Is there a gap in a four-state chain with the moves 02 ↔ 20 and 13 ↔ 31?

Each site of an infinite chain has the states |0⟩, |1⟩, |2⟩, |3⟩, and H = Σhᵢ, where hᵢ acts on 2 consecutive sites as P₁ + P₂, with orthogonal projectors on
P₁: |02⟩ − 3|20⟩
P₂: 2|13⟩ − |31⟩
Bound Δ, the infimum of the positive spectrum over all finite defects and domain walls between zero-energy states.

All bounds are rounded outwards (lower ones down, upper ones up). The percentage after “at least” comes from the printed bounds, and is rounded down.

The moves conserve the counts N(1), N(2) and N(3). Up to period 3, the repeating patterns on which no term acts are 0, 1, 2, 3, 01, 03, 12, 23, 001, 003, 011, 033, 112, 122, 223 and 233.

Upper bounds. H maps a finite defect in such patterns only to other shapes and positions of it, and any positive level among these is at least Δ (z is the Bloch phase per step, tried at ±1). A search of hundreds of defects for low levels gave these examples:
- …000 13 000… and …000 31 000… form a closed class, which stays in place. On it 5H = [[4,−2], [−2,1]]. Here there is 1 zero mode, and the next level is 1.
- …000 2 000… only hops, in steps of 1. On it 10H = 10 − 3z − 3z⁻¹. At z = 1 this is 2/5.
- …111 3 111… only hops, in steps of 1. On it 5H = 5 − 2z − 2z⁻¹. At z = 1 this is 1/5.

On 3 sites, h₁+h₂ splits the strings on which it acts into connected classes:
002 020 200 (and 1 more with this spectrum): [[1,−3,0], [−3,10,−3], [0,−3,9]]/10, eigenvalues 0, 7/10, 13/10
013 031 (and 7 more with this spectrum): [[4,−2], [−2,1]]/5, eigenvalues 0, 1
113 131 311 (and 1 more with this spectrum): [[4,−2,0], [−2,5,−2], [0,−2,1]]/5, eigenvalues 0, 3/5, 7/5

Lower bounds. Let εₘ be the least nonzero level of m consecutive terms with open ends. Terms more than 1 apart commute, so their products are ≥ 0, and ‖h‖ ≤ 1. Squaring the block and adding its translates, as Knabe did, then gives Δ ≥ (mεₘ − 1)/(m − 1). A semidefinite program also finds a γ for which H² − γH splits into positive m-term pieces and positive distant products, so Δ ≥ γ.
m | largest matrix | εₘ ≥ | in the class of | Knabe | unknowns in the program | γ | seconds
2 | 3 | 3/5 | 113 | 1/5 | 2 | 0.200000 | 0.05
3 | 6 | 0.4343 | 1113 | 0.151 | – | not run | 0.03
4 | 10 | 0.3527 | 11113 | 0.136 | – | not run | 0.09
5 | 20 | 0.3071 | 111113 | 0.133 | – | not run | 0.2

A short certificate, checked exactly, is M = {h₁,h₂} + ΣᵢΣ_P aᵢ(P) Pᵢ ≥ 0, where h = ΣP:
projector | a₁, a₂ | 1 − Σa
P₁ | 1/2, 3/10 | 1/5
P₂ | 2/5, 2/5 | 1/5
The anticommutators have total weight 1 at distance 1, as in H², and farther terms commute and have products ≥ 0. So the translates of M add up to at most H² − (1/5)H, and Δ ≥ 1/5. On each class of connected states on which a term acts, M is
002 020 200 (and 1 more with this spectrum): [[3,−12,9], [−12,50,−42], [9,−42,45]]/100, characteristic polynomial x(5000x² − 4900x + 273), eigenvalues 0, 0.0593, 0.921
013 031 (and 3 more with this spectrum): [[8,−4], [−4,2]]/25, eigenvalues 0, 2/5
021 201 (and 1 more with this spectrum): [[1,−3], [−3,9]]/20, eigenvalues 0, 1/2
102 120 (and 1 more with this spectrum): [[3,−9], [−9,27]]/100, eigenvalues 0, 3/10
113 131 311 (and 1 more with this spectrum): [[8,−12,4], [−12,18,−6], [4,−6,2]]/25, eigenvalues 0 (×2), 28/25

The certificate meets the last defect's level, so Δ = 1/5 exactly. The level ε₅ exceeds Δ by at least 53%.